The size of the ground state of a sum of two powers, from energies alone

In the continuum in three dimensions, H = −∇² + V(r) (ħ = 1, mass ½), with V(r) = r^(2/3) − 1/r^(2/3). Without its wavefunction, bound the ground state's kinetic energy ⟨T⟩, ⟨r²⟩, ⟨1/r⟩, the probability P of r < 1.2, and the polarizability α, defined by the second-order shift −½αF² under a potential Fz. Each gap is relative to the middle of its interval.

Bounds are rounded outwards (lower ones down, upper ones up), and the least transition energy Δ is rounded down. Gaps and other percentages come from the printed numbers.

Validated node counts give 1.2273604 < E < 1.2273605 for the ground state, and put the lowest p level above 2.1241935. So every dipole transition costs at least Δ = 0.896833. The Thomas–Reiche–Kuhn sum Σ(Eₙ − E)|⟨n|z|0⟩|² = 1 then gives ⟨r²⟩ ≤ 3/Δ ≤ 3.3452 and ⟨T⟩ ≥ 3Δ/4 ≥ 0.67262 (Bertlmann–Martin).

For any f, the ground-state energy E(δ) of H + δf is concave in δ, with slope ⟨f⟩ at 0. So ⟨f⟩ lies between (E(δ) − E)/δ and (E − E(−δ))/δ, which need only lower bounds on E(±δ) and the upper bound on E. A numerical wavefunction was used to choose the size of δ, but any δ gives valid bounds.

For f = T, which changes the mass:
δ | E(δ) above | lower | E(−δ) above | upper | gap
0.1 | 1.29724 | 0.698 | 1.15062 | 0.768 | 9.5%
0.02 | 1.241841 | 0.724 | 1.212606 | 0.738 | 1.9%
0.004 | 1.2302780 | 0.7293 | 1.2244318 | 0.7322 | 0.40%

For f = r², H − δf is unbounded below, which gives no upper bound:
δ | E(δ) above | lower
0.02 | 1.28949 | 3.10
0.004 | 1.2402059 | 3.211
0.0008 | 1.2299481 | 3.2345

For f = 1/r:
δ | E(δ) above | lower | E(−δ) above | upper | gap
0.1 | 1.30933 | 0.819 | 1.14290 | 0.845 | 3.1%
0.02 | 1.2439513 | 0.8295 | 1.2106704 | 0.8346 | 0.61%
0.004 | 1.2306864 | 0.8314 | 1.2240303 | 0.8326 | 0.14%

For P, f is 1 inside r = 1.2 and 0 outside:
δ | E(δ) above | lower | E(−δ) above | upper | gap
0.2 | 1.29057 | 0.316 | 1.15812 | 0.347 | 9.4%
0.04 | 1.2404781 | 0.3279 | 1.2140015 | 0.3340 | 1.8%
0.008 | 1.2300031 | 0.3303 | 1.2247079 | 0.3316 | 0.39%

From ⟨T⟩ ≤ 0.7322, Heisenberg's inequality gives ⟨r²⟩ ≥ 2.25/⟨T⟩ ≥ 3.0729, and its Coulomb version gives ⟨1/r⟩ ≤ √⟨T⟩ ≤ 0.85569. The first is exact for a Gaussian and the second for an exponential. At the uncertified true values, ⟨T⟩ ≈ 0.73078, ⟨r²⟩ ≈ 3.2406 and ⟨1/r⟩ ≈ 0.83202, these two inequalities miss by 5.0% and 2.7%, while the sum rule misses ⟨r²⟩ by 3.2% and ⟨T⟩ by 8.0%.

Altogether 3.2345 ≤ ⟨r²⟩ ≤ 3.3452. Since α = 2Σ|⟨n|z|0⟩|²/(Eₙ − E), Cauchy–Schwarz with the sum rule gives α ≥ ⟨r²⟩²/4.5 ≥ 2.32 (Kirkwood), and replacing each denominator by Δ gives α ≤ 2⟨r²⟩/(3Δ) ≤ 2.49.

The same steps for other parameters, each with its own small δ:
- V = r^(2/3) − 0.2/r^(2/3) has Δ = 0.69595 and 0.5219 ≤ ⟨T⟩ ≤ 0.5452, so 4.126 ≤ ⟨r²⟩ ≤ 4.311, which miss the uncertified 4.2427 by 2.8% and 1.6%. Concavity gives ⟨r²⟩ ≥ 4.231, so 3.97 ≤ α ≤ 4.13.
- V = r^(2/3) − 4/r^(2/3) has Δ = 2.0387 and 1.529 ≤ ⟨T⟩ ≤ 1.898, so 1.185 ≤ ⟨r²⟩ ≤ 1.472, which miss the uncertified 1.3448 by 12% and 9.5%. Concavity gives ⟨r²⟩ ≥ 1.338, so 0.397 ≤ α ≤ 0.482.
- V = r^(2/3) − 15/r^(2/3) has Δ = 10.331 and 7.748 ≤ ⟨T⟩ ≤ 10.64, so 0.2114 ≤ ⟨r²⟩ ≤ 0.2904, which miss the uncertified 0.25104 by 16% and 16%. Concavity gives ⟨r²⟩ ≥ 0.2497, so 0.0138 ≤ α ≤ 0.0188.